Weighted cluster bounds for the t–J model on the two-leg ladder with flux π at n = 1/2

Spin-½ electrons move on an infinite one-dimensional lattice with sites A and B in each cell, and the operators c are projected so that no site is doubly occupied. Each cell's bonds, with the far end's cell offset in brackets, are of two types:
  α: A–A(1), with t = 1, J = 2; B–B(1), with t = −1, J = 2
  β (rungs): A–B, with t = 0.5, J = 0.5
Each site has three bonds.

  H = Σ_bonds [−t T_ij + J(S_i·S_j − (1/4) n_i n_j)],

with T_ij = Σ_σ (c†_iσ c_jσ + h.c.), n_i = n_i↑ + n_i↓ and S_i the spin at i. There are n = 1/2 electrons per site, or 1 per cell, and e is the ground-state energy per site. How well do clusters of 2 to 10 sites bound e from below?

Bounds are rounded outwards (lower ones down, upper ones up). Unless stated otherwise, gaps and percentages come from the printed numbers.

Single bonds. Sharing each site's terms equally among its bonds writes H − μ Σ n_i, with μ = −3, as a sum of two-site operators h.
  α, 2 per cell: h = −T_12 + 2 S_1·S_2 − 0.5 n_1 n_2 + (n_1 + n_2). With N = 0 to 2 electrons the lowest levels are 0, 0 and 0.
  β, 1 per cell: h = −0.5 T_12 + 0.5 S_1·S_2 − 0.125 n_1 n_2 + (n_1 + n_2). The levels are 0, 0.5 and 1.5.
A cell has ⟨Σ n_i⟩ = 1, so e ≥ [2 × (0) + 0 − 3]/2 = −1.5000.

Upper bounds come from trial states. Uncorrelated sites, filled at random, have energy −9/64. A Fermi sea with one fixed spin direction on each site (a net spin of 0.25 per site) gives e ≤ −0.7014. Matrix-product states of bond dimension 16, 40 and 100 give e ≤ −0.9082, −0.9328 and −0.9387. A gap is the distance from a lower bound to −0.9387, relative to the energy −9/64 + 0.9387 ≈ 0.7981 gained over the uncorrelated sites.

Anderson's clusters. Averaging a ground state over the lattice's symmetries keeps its energy and gives equivalent terms equal means. All sites are equivalent. Symmetries may change signs of c, so within a type a hopping on a bond of opposite t counts with a minus sign. So if a cluster operator h has the same total coefficient, for each type of term, as one cell of H − μ Σ n_i, then 2e − μ = ⟨h⟩, which is at least the lowest level λ of h over all sectors of particle number and Sᶻ. Each bound has its own best μ, and a cluster's means refer to a mixture of the lowest states of h with the right density. The table gives the lower bound on e when each total is shared equally, and when the shares are optimized. Sites are named by position, so B1 is site B of cell 1.
row | sites | shape | bonds | largest sector | equal weights | optimized | gap | seconds
(a) | A0 B0 A1 | path | 1α 1β | 6 | −1.5365 | −1.2129 | 34% | <0.1
(b) | A0 B0 A1 B1 | 4-ring | 2α 2β | 12 | −1.0645 | −1.0645 | 16% | <0.1
(c) | A0 A1 B1 A2 | star | 2α 1β | 12 | −1.4164 | −1.2106 | 34% | <0.1
(d) | A0 B0 A1 B1 A2 | 4-ring, one dangling site | 3α 2β | 30 | −1.1175 | −1.0467 | 14% | 0.1
(e) | A0 B0 A1 B1 A2 B2 | two 4-rings | 4α 3β | 90 | −1.0883 | −1.0413 | 13% | 0.1
(f) | A0 B0 A1 B1 A2 B2 A3 | two 4-rings, one dangling site | 5α 3β | 210 | −1.0915 | −1.0358 | 12% | 0.7
(g) | A0 B0 A1 B1 A2 B2 A3 B3 | three 4-rings | 6α 4β | 560 | −1.0966 | −1.0355 | 12% | 0.7
(h) | A0 B0 A1 B1 A2 B2 A3 B3 A4 | three 4-rings, one dangling site | 7α 4β | 1680 | −1.0598 | −0.9996 | 7.6% | 4
(i) | A0 B0 A1 B1 A2 B2 A3 B3 A4 B4 | four 4-rings | 8α 5β | 4200 | −1.0303 | −0.9850 | 5.8% | 10
With equal weights (d), (e), (f) and (g) each lose to some smaller cluster. Optimized, (h) with 9 sites beats every equal-weight row.

Number the sites as listed, from 1. Row (a) has bonds α 13, β 12. Its optimized weights, at μ = −2.25, round to
  h = −2 T_13 − 0.5 T_12 + 4 S_1·S_3 + 0.5 S_1·S_2 − n_1 n_3 − 0.125 n_1 n_2 + 2.25 n_1 + 0.25 n_2 + 2 n_3.
With 0, 1, 2, … electrons the lowest levels are about 0.00, −0.176, −0.176, 0.36. The proved minimum gives e ≥ [−0.1758 − 2.25]/2 = −1.2129.

Row (d) has bonds α 13 24 35, β 12 34. Its optimized weights, at μ = −2.02, round to
  h = −0.96 T_13 + 0.95 T_24 − 0.09 T_35 − 0.25 T_12 − 0.25 T_34 + 1.87 S_1·S_3 + 1.83 S_2·S_4 + 0.3 S_3·S_5 + 0.24 S_1·S_2 + 0.26 S_3·S_4 − 0.55 n_1 n_3 − 0.53 n_2 n_4 + 0.08 n_3 n_5 − 0.08 n_1 n_2 − 0.045 n_3 n_4 + n_1 + 0.99 n_2 + 1.06 n_3 + 0.97 n_4 + 0.02 n_5.
The levels are about 0.00, −0.036, −0.075, −0.075, −0.067, 0.12. The proved minimum gives e ≥ [−0.0750 − 2.02]/2 = −1.0475. A separate certificate, not shown, has less rounded coefficients, and its own minimum over all particle numbers gives −1.0467.

Row (e) has bonds α 13 24 35 46, β 12 34 56. Its optimized weights, at μ = −2.03, round to
  h = −(T_13 + T_35)/2 + (T_24 + T_46)/2 − 0.25(T_12 + T_56)/2 − 0.25 T_34 + 2(S_1·S_3 + S_3·S_5)/2 + 2(S_2·S_4 + S_4·S_6)/2 + 0.29(S_1·S_2 + S_5·S_6)/2 + 0.21 S_3·S_4 − 0.5(n_1 n_3 + n_3 n_5)/2 − 0.5(n_2 n_4 + n_4 n_6)/2 − 0.04(n_1 n_2 + n_5 n_6)/2 − 0.085 n_3 n_4 + 1.01(n_1 + n_5)/2 + 1.01(n_2 + n_6)/2 + 1.02 n_3 + 1.02 n_4.
The levels are about 0.00, −0.011, −0.051, −0.041, −0.054, 0.38, 0.81. The proved minimum gives e ≥ [−0.0539 − 2.03]/2 ≥ −1.0420. A separate certificate with less rounded coefficients gives −1.0413.

Row (g) has bonds α 13 24 35 46 57 68, β 12 34 56 78. In its certificate, at μ = −1.45, h is the sum over rows of the coefficient times the average of the operators.
operators | equal share | mean at equal shares (uncertified) | optimized coefficient, rounded
T_ij on α bonds, total −2:
  T_13, T_57 | 1/3 | 0.69 | −0.49
  −T_24, −T_68 | 1/3 | 0.69 | −0.5
  T_35 | 1/6 | 0.50 | −0.51
  −T_46 | 1/6 | 0.50 | −0.5
T_ij on β bonds, total −0.5:
  T_12, T_78 | 1/2 | 0.22 | −0.13
  T_34, T_56 | 1/2 | 0.06 | −0.37
S_i·S_j on α bonds, total 4:
  S_1·S_3, S_5·S_7 | 1/3 | −0.07 | 0.99
  S_2·S_4, S_6·S_8 | 1/3 | −0.07 | 1
  S_3·S_5 | 1/6 | −0.31 | 1
  S_4·S_6 | 1/6 | −0.31 | 1.01
n_i n_j on α bonds, total −1:
  n_1 n_3, n_5 n_7 | 1/3 | 0.11 | −0.24
  n_2 n_4, n_6 n_8 | 1/3 | 0.11 | −0.25
  n_3 n_5 | 1/6 | 0.42 | −0.26
  n_4 n_6 | 1/6 | 0.42 | −0.25
S_i·S_j on β bonds, total 0.5:
  S_1·S_2, S_7·S_8 | 1/2 | −0.01 | 0.09
  S_3·S_4, S_5·S_6 | 1/2 | −0.02 | 0.41
n_i n_j on β bonds, total −0.125:
  n_1 n_2, n_7 n_8 | 1/2 | 0.10 | −0.03
  n_3 n_4, n_5 n_6 | 1/2 | 0.46 | −0.095
n_i, total 2.9:
  n_1, n_7 | 1/4 | 0.32 | 0.2
  n_2, n_8 | 1/4 | 0.32 | 0.2
  n_3, n_5 | 1/4 | 0.68 | 1.25
  n_4, n_6 | 1/4 | 0.68 | 1.25
The levels are about 0.00, −0.15, −0.32, −0.47, −0.621, −0.596, −0.572, −0.41, −0.25. The proved minimum gives e ≥ [−0.6211 − 1.45]/2 ≥ −1.0356. A separate certificate with less rounded coefficients gives −1.0355. Equal weights let ⟨n_4⟩ exceed ⟨n_2⟩ by 0.36, and the optimum brings both to about 0.50.

Reweighting (g) gains 0.0611, or 39% of its gap at equal weights. By the unrounded bounds of separate runs, reweighting only n_i gives 88% of that gain, only n_i n_j gives 79%, only S_i·S_j gives 45% and only T_ij gives 16%. Reweighting all but n_i gives 98%, all but n_i n_j gives over 99%, all but S_i·S_j gives 99% and all but T_ij gives 95%.

The gap 0.0968 of (g) splits among the terms of H by the difference of their uncertified means (each T as on the first bond of its type):
term | coefficient per site | mean in the bound | in the best trial state | part of the gap
T_ij on α bonds | −1 | 0.657 | 0.564 | 0.093
T_ij on β bonds | −0.25 | 0.147 | 0.184 | −0.009
S_i·S_j on α bonds | 2 | −0.120 | −0.107 | 0.026
n_i n_j on α bonds | −0.5 | 0.168 | 0.195 | −0.014
S_i·S_j on β bonds | 0.25 | −0.010 | −0.008 | 0.001
n_i n_j on β bonds | −0.0625 | 0.247 | 0.241 | 0.0004

Result: −0.9850 ≤ e ≤ −0.9387, a gap of 5.8%. The lower bound comes from row (i), by a separate certificate that is not shown. The best mean-field energy found, −0.7014, is too high by 0.2373 to 0.2836.